Closed-form bounds for decapentaene in the Hubbard model

The molecule is C₁₀H₁₂, with the SMILES C=CC=CC=CC=CC=C. Its 10 carbons, numbered in that order, have one π orbital each, and the nine bonds are 1–2–…–10. The Hamiltonian is H = −t Σ hᵢⱼ + U Σ nᵢ↑nᵢ↓, where hᵢⱼ = Σσ (c†ᵢσ cⱼσ + h.c.) hops along a bond. Here t = 1 and U = 8, so energies are in units of t.

We bracket E₀, the lowest energy of this finite lattice model with 10 π electrons, from the bond graph and its spectrum. Working figures are rounded, while bounds come from interval arithmetic.

Bounds are rounded outwards (lower ones down, upper ones up), and working figures to the nearest. Gaps and percentages come from the printed bounds, and a percentage after “at least” is rounded down.

The graph is bipartite, with the five atoms 1, 3, 5, 7 and 9 on one sublattice and five on the other, so by Lieb's theorem the ground state has spin 0. Its adjacency matrix A has no zero eigenvalues, and the eigenvalues are ±x, where y = x² solves y⁵ − 9y⁴ + 28y³ − 35y² + 15y − 1 = 0. So x = 1.9190, 1.6825, 1.3097, 0.8308 and 0.2846. Dropping the repulsion gives E₀ ≥ −2Σx ≥ −12.054.

At half filling the repulsion equals 4Σ(nᵢ − 1)². Give each atom all of its repulsion and half of each hop. Its d neighbours act as one orbital with hopping √d/2, so that star's lowest energy is 2 − √(4 + d). With two of degree 1 and eight of degree 2, E₀ ≥ −2×0.2361 − 8×0.4495 = −4.0682.

Langer and Mattis's bound splits H − 20 by spin, into two copies of Tσ + 2Σsᵢ(nᵢσ − ½), where Tσ is one spin's hopping and sᵢ = 2nᵢ,−σ − 1 = ±1 is conserved. With s the diagonal matrix of those signs, each is at least −½tr√(A² + 4 − 2(As + sA)). Changing sign on one sublattice reverses only the last term, so by concavity it can be dropped:
E₀ ≥ 20 − tr√(A² + 4) ≈ 20 − 2(2.7717 + 2.6136 + 2.3907 + 2.1657 + 2.0201) = −3.9236, and the certified bound is E₀ ≥ −3.924.

For upper bounds, let the two spins fill the negative levels of −A with opposite staggered potentials ±Δ. At Δ = 3.8, with ω = √(x² + Δ²), each eigenvalue ±x contributes −x²/ω to the hopping energy and Δ/ω to the total staggered moment.

x | eigenvalues | ω | x²/ω | Δ/ω
1.9190 | 2 | 4.2571 | 0.8650 | 0.8926
1.6825 | 2 | 4.1558 | 0.6812 | 0.9144
1.3097 | 2 | 4.0194 | 0.4268 | 0.9454
0.8308 | 2 | 3.8898 | 0.1774 | 0.9769
0.2846 | 2 | 3.8106 | 0.0213 | 0.9972

The hopping energy is −4.3434, and the moment per atom is m = 0.94530. Each atom's double occupancy is (1 − mᵢ²)/4, and uneven moments only lower the total, so this spin-density wave's repulsion is at most 20(1 − m²) ≈ 2.1282, and E₀ ≤ −2.215.

A product of singlets puts the two-electron ground state on 1–2, 3–4, 5–6, 7–8 and 9–10 (4 − √20 = −0.4721 each). The other four bonds average to zero, so E₀ ≤ −2.360.

With the product of singlets, −3.924 ≤ E₀ ≤ −2.360, a gap of 66% of that state's binding energy from separate atoms. A Lanczos vector over 63,504 determinants reaches −3.074, so at least 45% of that gap is on the upper side. Redoing the closed-form constructions at other U, with Δ retuned (to 0, the free determinant, for U ≤ 1), gives:

U | E₀ ≥ | ≤ spin-density wave | ≤ product of singlets | gap to the best of these
0.5 | −10.904 | −10.803 | −8.827 | 0.93%
1 | −9.933 | −9.553 | −7.807 | 4.0%
2 | −8.371 | −7.144 | −6.180 | 17%
4 | −6.218 | −4.232 | −4.142 | 47%
16 | −2.161 | −1.120 | −1.231 | 76%